Ranking six arrangements of Li₂⁴⁺ beside two charges −1 at R = 0.8 bohr

Two electrons move in the continuum around fixed charges Z = 3, 3, −1 and −1, with X negative. In atomic units Ĥ is the sum of h = −∇²/2 − ΣZ/r for each electron and the Coulomb energies among the electrons and among the centres. With R = 0.8, the shapes are:
(a) Li(2), X(1) and X(2) form an equilateral triangle, at a distance R from Li(1) at its centre (C2v, in the yz plane)
(b) Li(1), X(1), Li(2) and X(2) go round a square of side R (D2h, in the xy plane, with Li(1) at (0.57, 0, 0) and X(1) at (0, 0.57, 0))
(c) Li(1), Li(2), X(1) and X(2) go round a square of side R (C2v, in the yz plane)
(d) Li(1), Li(2), X(1) and X(2) form a regular tetrahedron of edge R (C2v, with Li(1) at (0.40, 0, 0.14))
(e) X(1), Li(1), X(2) and Li(2) go round a rhombus of side R, whose angle at X(1) is 60° (D2h, in the xy plane, with X(1) at (0.69, 0, 0) and Li(1) at (0, 0.40, 0))
(f) Li(1), X(1), Li(2) and X(2) go round a rhombus of side R, whose angle at Li(1) is 60° (D2h, in the xy plane, with Li(1) at (0.69, 0, 0) and X(1) at (0, 0.40, 0))
How are their lowest singlets and triplets ordered?

Bounds are rounded outwards (lower ones down, upper ones up). Widths come from the printed bounds.

Each shape's own Coulomb energy, and certified bounds on its lowest one-electron levels, are:

shape | centres' energy | lower bounds on the levels of h
(a) | −2·3/0.8 + 9/0.8 − 2·3/1.386 + 1/1.386 ≈ 0.142 | 1a₁ −7.284, 2a₁ −4.197, 1b₁ −2.267
(b) | −4·3/0.8 + 1/1.1314 + 9/1.1314 ≈ −6.161 | 1ag −5.122, 1b₃u −4.075, 1b₁u −1.700
(c) | −2·3/0.8 + 1/0.8 + 9/0.8 − 2·3/1.1314 ≈ −0.303 | 1a₁ −7.025, 1b₂ −4.247, 1b₁ −2.161
(d) | −4·3/0.8 + 1/0.8 + 9/0.8 = −2.5 | 1a₁ −6.587, 1b₁ −4.020, 2a₁ −1.983
(e) | −4·3/0.8 + 9/0.8 + 1/1.386 ≈ −3.028 | 1ag −6.530, 1b₂u −3.994, 1b₁u −1.971
(f) | −4·3/0.8 + 1/0.8 + 9/1.3856 ≈ −7.255 | 1ag −4.484, 1b₃u −4.004, 1b₁u −1.538

The electrons' repulsion is positive, so filling those levels gives a lower bound, called bare. Bazley's bound restores part of the repulsion, by the Cauchy–Schwarz inequality 1/r₁₂ ≥ (Q r₁₂ Q)⁻¹ on a set Q of orbital pairs. Correlated Gaussians give the upper bound. If that lies below Bazley's bound ρ on the next level of the same symmetry (or a later one, if several are treated together), their residual, weighted by the inverse kinetic energy, gives a third lower bound (Temple and Lehmann). The lowest singlet has no node and so is totally symmetric, while for other spins the lower bounds are taken over every symmetry and Gaussians are tried in the likeliest. The leading configurations' weights are uncertified. Energies below include the centres' own, unrounded. Each enclosure's width is divided by the difference between the table's highest and lowest upper bounds, and braces group overlapping enclosures.

singlet | lowest found | bare | Bazley | best enclosure | width
(a) | ¹A₁ (1a₁)² 98% | −14.427 | −12.812 | [−12.7032009, −12.7031352] | 0.0026%
(b) | ¹Ag (1ag)² 94% | −16.406 | −15.235 | [−15.166398, −15.166301] | 0.0038%
(c) | ¹A₁ (1a₁)² 98% | −14.354 | −12.789 | [−12.6496616, −12.6496413] | 0.00079%
(d) | ¹A₁ (1a₁)² 98% | −15.674 | −14.146 | [−14.038633, −14.038508] | 0.0049%
(e) | ¹Ag (1ag)² 98% | −16.089 | −14.559 | [−14.4541434, −14.4541252] | 0.00071%
(f) | ¹Ag (1ag)² 83% | −16.223 | −15.294 | [−15.218063, −15.217981] | 0.0032%

So (f) < (b) < (e) < (d) < (a) < (c), with (f) the lowest of these by at least 0.051583. Of 15 comparisons with the upper bounds, the bare bounds settle 6, Bazley's 13 and the best 15. Without the centres' energy the order is (a) < (c) < (d) < (e) < (b) < (f).

triplet | lowest found | bare | Bazley | best enclosure | width
(a) | ³A₁ 1a₁ 2a₁ over 99% | −11.340 | −10.284 | [−10.256631, −10.256429] | 0.0042%
(b) | ³B₃u 1ag 1b₃u over 99% | −15.359 | −14.575 | [−14.549004, −14.548901] | 0.0022%
(c) | ³B₂ 1a₁ 1b₂ over 99% | −11.576 | −10.543 | [−10.4833494, −10.4832900] | 0.0012%
(d) | ³B₁ 1a₁ 1b₁ over 99% | −13.107 | −12.105 | [−12.079255, −12.079076] | 0.0037%
(e) | ³B₂u 1ag 1b₂u over 99% | −13.553 | −12.553 | [−12.5295525, −12.5295120] | 0.00085%
(f) | ³B₃u 1ag 1b₃u over 99% | −15.743 | −15.094 | [−15.0328972, −15.0328438] | 0.0011%

So (f) < (b) < (e) < (d) < (c) < (a), with (f) the lowest of these by at least 0.4838398. Of 15 comparisons with the upper bounds, the bare bounds settle 12, Bazley's 15 and the best 15. Without the centres' energy the order is (a) < (c) < (d) < (e) < (b) < (f).